From DQG towards DQG+T1+T2, one inequality at a time: HBB, (3e, 4o)

The model geometry is Cs, with these bond lengths in Å: B1–B2 1.65; B2–H 1.20. Angle: H–B2–B1 146°. H is the Coulomb Hamiltonian of 3 electrons in the 4 natural orbitals of a ²A″ CASSCF/cc-pVDZ solution, with 4 inner orbitals (4 a′) kept full. This finite model is defined by its integrals in double precision, and its lower bounds say nothing about the continuum.

Orbitals (Cs labels; main atomic weights):
1 (a′): nonbonding; B1 2p 40%, B1 2s 31%
2 (a″): π(B1–B2); B1 2p 57%, B2 2p 43%
3 (a′): nonbonding; B2 2p 56%, B1 2p 31%
4 (a″): π*(B1–B2); B2 2p 54%, B1 2p 43%

The determinant Φ with occupations |2100⟩ and unpaired spins up lies at −49.7035 hartree. E is H's lowest doublet eigenvalue, in millihartree (mEh) from there, and −E will be called the correlation energy. Starting from the DQG lower bound, how much does each short violated inequality of type T1 or T2 buy?

Energy bounds are rounded outwards (lower ones down, upper ones up). The gaps and percentages that follow come from the printed numbers, and are rounded up where marked ≤.

⟨H⟩ is linear in the one- and two-electron density matrices (the moments), so its minimum under conditions that every state obeys is a lower bound, here certified in interval arithmetic. The minimizing moments are called the optimum. With annihilators a, occupations n = a†a and their total N, ⟨B†B⟩ ≥ 0 for any linear combination B of monomials aa (D), a†a† (Q) or a†a (G). For aaa (T1) or a†aa (T2), the three-electron terms cancel in ⟨B†B + BB†⟩ ≥ 0. With S_z = S = 1/2, the sum rules are ⟨X(N↑ − 2)⟩ = ⟨X(N↓ − 1)⟩ = ⟨XS₊⟩ = 0 for X = 1 or a†a.

Full CI (10 ²A″ functions) gives a state Ψ with the leading weights |2100⟩ 0.859, |0120⟩ 0.086, |1011⟩ 0.032, |1110⟩ 0.0072, |0102⟩ 0.0060, |0021⟩ 0.0044 and occupations 1.761, 0.965, 0.221, 0.053. Ψ proves E ≤ −59.4850 and is numerically exact, so a lower bound's gap to that is its own slack. DQG gives E ≥ −60.945, a gap of 2.5% of the correlation energy, and DQG+T1+T2 gives E ≥ −59.4851 (≤ 0.00017%, in 0.3 s). Each step below finds a few monomials that expose a violation in the last optimum, imposes the condition on all their combinations (a small block of its matrix), and minimizes again. Progress is given as a share of the way from DQG to DQG+T1+T2. Moments are uncertified, and those of the DQG optimum include the occupations 1.756, 0.957, 0.225, 0.062.

Step 1. The optimum violates T1 on orbitals 1 [nonbonding], 2 [π(B1–B2)], 3 [nonbonding] and 4 [π*(B1–B2)]. Take B₁ = a₄↑a₃↓a₃↑ and B₂ = a₃↑a₂↑a₁↓ (braces are anticommutators).
rounded mean of | Ψ | DQG
{B₁†, B₁} = n₃↑n₃↓n₄↑ + (1−n₃↑)(1−n₃↓)(1−n₄↑) = 1 − n₃↑ − n₃↓ − n₄↑ + n₃↑n₃↓ + n₃↑n₄↑ + n₃↓n₄↑ | 0.8637 | 0.8675
{B₂†, B₂} = n₁↓n₂↑n₃↑ + (1−n₁↓)(1−n₂↑)(1−n₃↑) | 0.0217 | 0.0250
{B₁†, B₂} = [n₃↑ + (1−n₃↑)]a†₃↓a†₄↑a₂↑a₁↓ = a†₃↓a†₄↑a₂↑a₁↓ | 0.1367 | 0.1564
In the last column the cross term's size exceeds the Cauchy–Schwarz limit √(0.8675×0.0250) = 0.1473. For B = B₁ − 5B₂, ⟨B†B + BB†⟩ = 0.8675 + 25×0.0250 − 10×0.1564 = −0.0715, against 0.0392 in Ψ. Then E ≥ −60.853, up by 0.092, and 6.3% of the way.

Step 2. The optimum violates T1 on orbitals 1 [nonbonding], 2 [π(B1–B2)], 3 [nonbonding] and 4 [π*(B1–B2)]. Take B₁ = a₄↑a₃↓a₃↑, B₂ = a₃↓a₃↑a₂↑ and B₃ = a₃↓a₂↑a₁↑.
rounded mean of | Ψ | after step 1
{B₁†, B₁} = n₃↑n₃↓n₄↑ + (1−n₃↑)(1−n₃↓)(1−n₄↑) = 1 − n₃↑ − n₃↓ − n₄↑ + n₃↑n₃↓ + n₃↑n₄↑ + n₃↓n₄↑ | 0.864 | 0.865
{B₂†, B₂} = n₂↑n₃↑n₃↓ + (1−n₂↑)(1−n₃↑)(1−n₃↓) | 0.088 | 0.088
{B₃†, B₃} = n₁↑n₂↑n₃↓ + (1−n₁↑)(1−n₂↑)(1−n₃↓) | 0.008 | 0.006
{B₁†, B₂} = [n₃↑n₃↓ − (1−n₃↑)(1−n₃↓)]a†₄↑a₂↑ = −(1 − n₃↑ − n₃↓)a†₄↑a₂↑ | 0.054 | 0.054
{B₁†, B₃} = −[n₃↓ + (1−n₃↓)]a†₃↑a†₄↑a₂↑a₁↑ = −a†₃↑a†₄↑a₂↑a₁↑ | −0.067 | −0.082
{B₂†, B₃} = −[n₂↑n₃↓ − (1−n₂↑)(1−n₃↓)]a†₃↑a₁↑ = (1 − n₂↑ − n₃↓)a†₃↑a₁↑ | 0.012 | 0.015
For B = B₁ − 2B₂ + 7B₃, the last column gives ⟨B†B + BB†⟩ = 0.865 + 4×0.088 + 49×0.006 − 4×0.054 − 14×0.082 − 28×0.015 = −0.273, against 0.118 in Ψ. Then E ≥ −60.726, up by 0.127, and 15% of the way.

Step 3. The optimum violates T1 on orbitals 1 [nonbonding], 2 [π(B1–B2)], 3 [nonbonding] and 4 [π*(B1–B2)]. Take B₁ = a₄↑a₂↓a₁↑, B₂ = a₄↓a₄↑a₁↑ and B₃ = a₃↓a₃↑a₁↑.
rounded mean of | Ψ | after step 2
{B₁†, B₁} = n₁↑n₂↓n₄↑ + (1−n₁↑)(1−n₂↓)(1−n₄↑) = 1 − n₁↑ − n₂↓ − n₄↑ + n₁↑n₂↓ + n₁↑n₄↑ + n₂↓n₄↑ | 0.0864 | 0.0841
{B₂†, B₂} = n₁↑n₄↑n₄↓ + (1−n₁↑)(1−n₄↑)(1−n₄↓) | 0.0864 | 0.0839
{B₃†, B₃} = n₁↑n₃↑n₃↓ + (1−n₁↑)(1−n₃↑)(1−n₃↓) | 0.0093 | 0.0048
{B₁†, B₂} = −[n₁↑n₄↑ − (1−n₁↑)(1−n₄↑)]a†₂↓a₄↓ = (1 − n₁↑ − n₄↑)a†₂↓a₄↓ | 0.0000 | 0.0000
{B₁†, B₃} = [n₁↑ + (1−n₁↑)]a†₂↓a†₄↑a₃↓a₃↑ = a†₂↓a†₄↑a₃↓a₃↑ | −0.0169 | −0.0166
{B₂†, B₃} = [n₁↑ + (1−n₁↑)]a†₄↑a†₄↓a₃↓a₃↑ = a†₄↑a†₄↓a₃↓a₃↑ | 0.0226 | 0.0226
For B = B₁ − B₂ + 4B₃, the last column gives ⟨B†B + BB†⟩ = 0.0841 + 0.0839 + 16×0.0048 − 2×0.0000 − 8×0.0166 − 8×0.0226 = −0.0688, against 0.0056 in Ψ. Then E ≥ −60.481, up by 0.245, and 32% of the way.

Step 4. The optimum violates T1 on orbitals 1 [nonbonding], 2 [π(B1–B2)], 3 [nonbonding] and 4 [π*(B1–B2)]. Take B₁ = a₄↓a₄↑a₃↑, B₂ = a₄↑a₃↑a₂↓ and B₃ = a₃↑a₁↓a₁↑.
rounded mean of | Ψ | after step 3
{B₁†, B₁} = n₃↑n₄↑n₄↓ + (1−n₃↑)(1−n₄↑)(1−n₄↓) = 1 − n₃↑ − n₄↑ − n₄↓ + n₃↑n₄↑ + n₃↑n₄↓ + n₄↑n₄↓ | 0.862 | 0.862
{B₂†, B₂} = n₂↓n₃↑n₄↑ + (1−n₂↓)(1−n₃↑)(1−n₄↑) | 0.862 | 0.861
{B₃†, B₃} = n₁↑n₁↓n₃↑ + (1−n₁↑)(1−n₁↓)(1−n₃↑) | 0.009 | 0.005
{B₁†, B₂} = [n₃↑n₄↑ − (1−n₃↑)(1−n₄↑)]a†₄↓a₂↓ = −(1 − n₃↑ − n₄↑)a†₄↓a₂↓ | 0.000 | 0.000
{B₁†, B₃} = [n₃↑ + (1−n₃↑)]a†₄↑a†₄↓a₁↓a₁↑ = a†₄↑a†₄↓a₁↓a₁↑ | −0.071 | −0.073
{B₂†, B₃} = −[n₃↑ + (1−n₃↑)]a†₂↓a†₄↑a₁↓a₁↑ = −a†₂↓a†₄↑a₁↓a₁↑ | −0.053 | −0.053
For B = B₁ + B₂ + 10B₃, the last column gives ⟨B†B + BB†⟩ = 0.862 + 0.861 + 100×0.005 + 2×0.000 − 20×0.073 − 20×0.053 = −0.297, against 0.144 in Ψ. Then E ≥ −60.373, up by 0.108, and 39% of the way.

Step 5. The optimum violates T1 on orbitals 1 [nonbonding], 2 [π(B1–B2)], 3 [nonbonding] and 4 [π*(B1–B2)]. Take B₁ = a₂↑a₁↓a₁↑ and B₂ = a₄↑a₃↓a₁↑.
rounded mean of | Ψ | after step 4
{B₁†, B₁} = n₁↑n₁↓n₂↑ + (1−n₁↑)(1−n₁↓)(1−n₂↑) = 1 − n₁↑ − n₁↓ − n₂↑ + n₁↑n₁↓ + n₁↑n₂↑ + n₁↓n₂↑ | 0.8637 | 0.8626
{B₂†, B₂} = n₁↑n₃↓n₄↑ + (1−n₁↑)(1−n₃↓)(1−n₄↑) | 0.0217 | 0.0228
{B₁†, B₂} = [n₁↑ + (1−n₁↑)]a†₁↓a†₂↑a₄↑a₃↓ = a†₁↓a†₂↑a₄↑a₃↓ | 0.1367 | 0.1456
In the last column the cross term's size exceeds the Cauchy–Schwarz limit √(0.8626×0.0228) = 0.1402. For B = B₁ − 6B₂, ⟨B†B + BB†⟩ = 0.8626 + 36×0.0228 − 12×0.1456 = −0.0638, against 0.0045 in Ψ. Then E ≥ −60.287, up by 0.086, and 45% of the way.

Step 6. The optimum violates T1 on orbitals 1 [nonbonding], 2 [π(B1–B2)], 3 [nonbonding] and 4 [π*(B1–B2)]. Take B₁ = a₂↑a₁↓a₁↑, B₂ = a₄↑a₁↓a₁↑, B₃ = a₃↓a₃↑a₂↑ and B₄ = a₄↑a₃↑a₁↓, with {B₂†, B₃} = 0.
rounded mean of | Ψ | after step 5
{B₁†, B₁} = n₁↑n₁↓n₂↑ + (1−n₁↑)(1−n₁↓)(1−n₂↑) = 1 − n₁↑ − n₁↓ − n₂↑ + n₁↑n₁↓ + n₁↑n₂↑ + n₁↓n₂↑ | 0.8637 | 0.8625
{B₂†, B₂} = n₁↑n₁↓n₄↑ + (1−n₁↑)(1−n₁↓)(1−n₄↑) | 0.0876 | 0.0854
{B₃†, B₃} = n₂↑n₃↑n₃↓ + (1−n₂↑)(1−n₃↑)(1−n₃↓) | 0.0876 | 0.0854
{B₄†, B₄} = n₁↓n₃↑n₄↑ + (1−n₁↓)(1−n₃↑)(1−n₄↑) | 0.0084 | 0.0110
{B₁†, B₂} = [n₁↑n₁↓ − (1−n₁↑)(1−n₁↓)]a†₂↑a₄↑ = −(1 − n₁↑ − n₁↓)a†₂↑a₄↑ | −0.0544 | −0.0565
{B₁†, B₃} = [n₂↑ + (1−n₂↑)]a†₁↑a†₁↓a₃↓a₃↑ = a†₁↑a†₁↓a₃↓a₃↑ | −0.2697 | −0.2677
{B₁†, B₄} = −[n₁↓ + (1−n₁↓)]a†₁↑a†₂↑a₄↑a₃↑ = −a†₁↑a†₂↑a₄↑a₃↑ | −0.0673 | −0.0811
{B₂†, B₄} = −[n₁↓n₄↑ − (1−n₁↓)(1−n₄↑)]a†₁↑a₃↑ = (1 − n₁↓ − n₄↑)a†₁↑a₃↑ | −0.0122 | −0.0124
{B₃†, B₄} = [n₃↑ + (1−n₃↑)]a†₂↑a†₃↓a₄↑a₁↓ = a†₂↑a†₃↓a₄↑a₁↓ | 0.0243 | 0.0228
For B = B₁ + B₂ + 2B₃ + 2B₄, the last column gives ⟨B†B + BB†⟩ = 0.8625 + 0.0854 + 4×0.0854 + 4×0.0110 − 2×0.0565 − 4×0.2677 − 4×0.0811 − 4×0.0124 + 8×0.0228 = −0.0419, against 0.0241 in Ψ. Then E ≥ −59.891, up by 0.396, and 72% of the way.

Step 7. The optimum violates T1 on orbitals 1 [nonbonding], 2 [π(B1–B2)], 3 [nonbonding] and 4 [π*(B1–B2)]. Take B₁ = a₄↑a₃↓a₃↑, B₂ = a₃↑a₂↑a₁↓ and B₃ = a₃↓a₂↑a₁↑.
rounded mean of | Ψ | after step 6
{B₁†, B₁} = n₃↑n₃↓n₄↑ + (1−n₃↑)(1−n₃↓)(1−n₄↑) = 1 − n₃↑ − n₃↓ − n₄↑ + n₃↑n₃↓ + n₃↑n₄↑ + n₃↓n₄↑ | 0.8637 | 0.8630
{B₂†, B₂} = n₁↓n₂↑n₃↑ + (1−n₁↓)(1−n₂↑)(1−n₃↑) | 0.0217 | 0.0233
{B₃†, B₃} = n₁↑n₂↑n₃↓ + (1−n₁↑)(1−n₂↑)(1−n₃↓) | 0.0084 | 0.0101
{B₁†, B₂} = [n₃↑ + (1−n₃↑)]a†₃↓a†₄↑a₂↑a₁↓ = a†₃↓a†₄↑a₂↑a₁↓ | 0.1367 | 0.1396
{B₁†, B₃} = −[n₃↓ + (1−n₃↓)]a†₃↑a†₄↑a₂↑a₁↑ = −a†₃↑a†₄↑a₂↑a₁↑ | −0.0673 | −0.0786
{B₂†, B₃} = [n₂↑ + (1−n₂↑)]a†₁↓a†₃↑a₃↓a₁↑ = a†₁↓a†₃↑a₃↓a₁↑ | −0.0104 | −0.0098
For B = B₁ − 4B₂ + 3B₃, the last column gives ⟨B†B + BB†⟩ = 0.8630 + 16×0.0233 + 9×0.0101 − 8×0.1396 − 6×0.0786 + 24×0.0098 = −0.0265, against 0.0387 in Ψ. Then E ≥ −59.874, up by 0.017, and 73% of the way.

Step 8. The optimum violates T1 on orbitals 1 [nonbonding], 2 [π(B1–B2)], 3 [nonbonding] and 4 [π*(B1–B2)]. Take B₁ = a₄↑a₃↓a₃↑, B₂ = a₂↑a₁↓a₁↑, B₃ = a₄↑a₁↓a₁↑ and B₄ = a₃↓a₂↑a₁↑, with {B₁†, B₂} = 0.
rounded mean of | Ψ | after step 7
{B₁†, B₁} = n₃↑n₃↓n₄↑ + (1−n₃↑)(1−n₃↓)(1−n₄↑) = 1 − n₃↑ − n₃↓ − n₄↑ + n₃↑n₃↓ + n₃↑n₄↑ + n₃↓n₄↑ | 0.8637 | 0.8620
{B₂†, B₂} = n₁↑n₁↓n₂↑ + (1−n₁↑)(1−n₁↓)(1−n₂↑) | 0.8637 | 0.8541
{B₃†, B₃} = n₁↑n₁↓n₄↑ + (1−n₁↑)(1−n₁↓)(1−n₄↑) | 0.0876 | 0.0867
{B₄†, B₄} = n₁↑n₂↑n₃↓ + (1−n₁↑)(1−n₂↑)(1−n₃↓) | 0.0084 | 0.0103
{B₁†, B₃} = [n₄↑ + (1−n₄↑)]a†₃↑a†₃↓a₁↓a₁↑ = a†₃↑a†₃↓a₁↓a₁↑ | −0.2697 | −0.2673
{B₁†, B₄} = −[n₃↓ + (1−n₃↓)]a†₃↑a†₄↑a₂↑a₁↑ = −a†₃↑a†₄↑a₂↑a₁↑ | −0.0673 | −0.0767
{B₂†, B₃} = [n₁↑n₁↓ − (1−n₁↑)(1−n₁↓)]a†₂↑a₄↑ = −(1 − n₁↑ − n₁↓)a†₂↑a₄↑ | −0.0544 | −0.0495
{B₂†, B₄} = −[n₁↑n₂↑ − (1−n₁↑)(1−n₂↑)]a†₁↓a₃↓ = (1 − n₁↑ − n₂↑)a†₁↓a₃↓ | −0.0526 | −0.0541
{B₃†, B₄} = [n₁↑ + (1−n₁↑)]a†₁↓a†₄↑a₃↓a₂↑ = a†₁↓a†₄↑a₃↓a₂↑ | 0.0243 | 0.0245
For B = 3B₁ + B₂ + 7B₃ + 9B₄, the last column gives ⟨B†B + BB†⟩ = 9×0.8620 + 0.8541 + 49×0.0867 + 81×0.0103 − 42×0.2673 − 54×0.0767 − 14×0.0495 − 18×0.0541 + 126×0.0245 = −0.2535, against 0.0016 in Ψ. Then E ≥ −59.728, up by 0.146, and 83% of the way.

Some later steps, taken in the same way:
step | type | the block's lowest eigenvalue | E ≥ | of the way | gap over −E
10 | T1 | −0.0016 | −59.698 | 85% | 0.36%
15 | T1 | −0.00011 | −59.632 | 90% | 0.25%
20 | T1 | −0.00014 | −59.614 | 91% | 0.22%
24 | T1 | −0.000008 | −59.611 | 91% | 0.21%

At step 10, withdrawing the block of step 1, 2, 3, 4, 5, 6, 7 or 8 would cost under 0.001, under 0.001, 0.256, 0.017, under 0.001, 0.060, 0.037 or 0.165 mEh. After step 24 the search finds nothing more to add. After step 24, the whole matrices still have an eigenvalue of −0.0018 in T1 and −0.0026 in T2.